Spectral gap of a quantum graph with seven vertices and 13 wires

The wires are AD, BC, CF, DE, EF, EG, FG of length 1; AG, CD, CE of length 2; AB, AF, BE of length 4. The Hamiltonian is −d²/dx², with ψ continuous and outgoing slopes that add up to zero at each vertex, so λ₁ = 0. Bound the gap λ₂. How far does it fall when a wire is cut at its midpoint?

Bounds are rounded outwards (lower ones down, upper ones up). Percentages and ratios come from the printed bounds.

No single cut disconnects the graph, so rearrangement compares it with a ring of the same length 25: λ₂ ≥ 4π²/625 ≥ 0.0631.

From above, take ψ linear on each wire, with A = −7, B = 12, C = 4, D = −3, E = −1, F = −3, G = −5.

wire | ℓ | ∫ψ′² | ∫ψ | ∫ψ²
AB | 4 | 361/4 | 10 | 436/3
AD | 1 | 16 | −5 | 79/3
AF | 4 | 4 | −20 | 316/3
AG | 2 | 2 | −12 | 218/3
BC | 1 | 64 | 8 | 208/3
BE | 4 | 169/4 | 22 | 532/3
CD | 2 | 49/2 | 1 | 26/3
CE | 2 | 25/2 | 3 | 26/3
CF | 1 | 49 | 1/2 | 13/3
DE | 1 | 4 | −2 | 13/3
EF | 1 | 4 | −2 | 13/3
EG | 1 | 16 | −3 | 31/3
FG | 1 | 4 | −4 | 49/3
all | 25 | 665/2 | −7/2 | 1960/3

With its mean removed, λ₂ ≤ (665/2)/(1960/3 − (−7/2)²/25) = 14250/27979 ≤ 0.5094.

On all such functions, ∫ψ′² − 0.48∫ψ² has the diagonal (0.24, 0.06, 2.04, 1.86, 2.31, 2.13, 1.86) and the off-diagonals −1.08 for ℓ = 1, −0.66 for ℓ = 2 and −0.57 for ℓ = 4. Of its pivots 0.240, −1.29, 2.94, 1.34, 2.53, 2.09, 0.615, one is negative, so these functions' gap exceeds 0.48. The rest of a general ψ vanishes at the vertices, adds its energy without a cross term, and costs at least π²/16. By Cauchy–Schwarz, 1/λ₂ ≤ 1/0.48 + 16/π², so λ₂ ≥ 0.2699. Dividing the wires into equal elements, the same two arguments give:

length | nodes | lower | upper | width/upper | time
1 | 19 | 0.343 | 0.356 | 3.7% | 2 ms
1/2 | 44 | 0.3450 | 0.3482 | 0.92% | 4 ms
1/4 | 94 | 0.34549 | 0.34625 | 0.22% | 8 ms
1/8 | 194 | 0.34559 | 0.34579 | 0.058% | 30 ms

On a wire of length ℓ, a solution of energy k² is fixed by its end values, which allows an exact count. The number of levels below k² is Σ⌊kℓ/π⌋ plus the number of negative Gaussian pivots of the vertex matrix with diagonal Σ cot kℓ and off-diagonals −1/sin kℓ.

Here every kℓ is below π, so only the pivots count.

k | pivots, A to G | count
0.58789 | −0.064, 30.4, 3.73, 2.19, 3.41, 2.82, 0.0015 | 1
0.5879 | −0.064, 30.3, 3.73, 2.19, 3.41, 2.82, −9.4×10⁻⁵ | 2

The count alone gives 0.345614 ≤ λ₂ ≤ 0.345627, and its lower bound is 5.5 times the first one.

A cut only removes a constraint, so it cannot raise λ₂. The same count is repeated for each wire.

cut | trial ψ at its vertices | new λ₂ ≥ | new λ₂ ≤ | change of midpoint
AB | −7, 12 | 0.19772 | 0.19773 | −43%
BE | 12, −1 | 0.23703 | 0.23704 | −31%
BC | 12, 4 | 0.16793 | 0.16794 | −51%
CD | 4, −3 | 0.31606 | 0.31607 | −8.6%
CF | 4, −3 | 0.26991 | 0.26992 | −22%
CE | 4, −1 | 0.33816 | 0.33817 | −2.2%
AD | −7, −3 | 0.24581 | 0.24582 | −29%
AF | −7, −3 | 0.28158 | 0.28159 | −19%
EG | −1, −5 | 0.31387 | 0.31388 | −9.2%
AG | −7, −5 | 0.30245 | 0.30246 | −12%
DE | −3, −1 | 0.31113 | 0.31114 | −10%
EF | −1, −3 | 0.32550 | 0.32551 | −5.8%
FG | −3, −5 | 0.34488 | 0.34489 | −0.21%

Among these, the largest fall is 51%, for BC.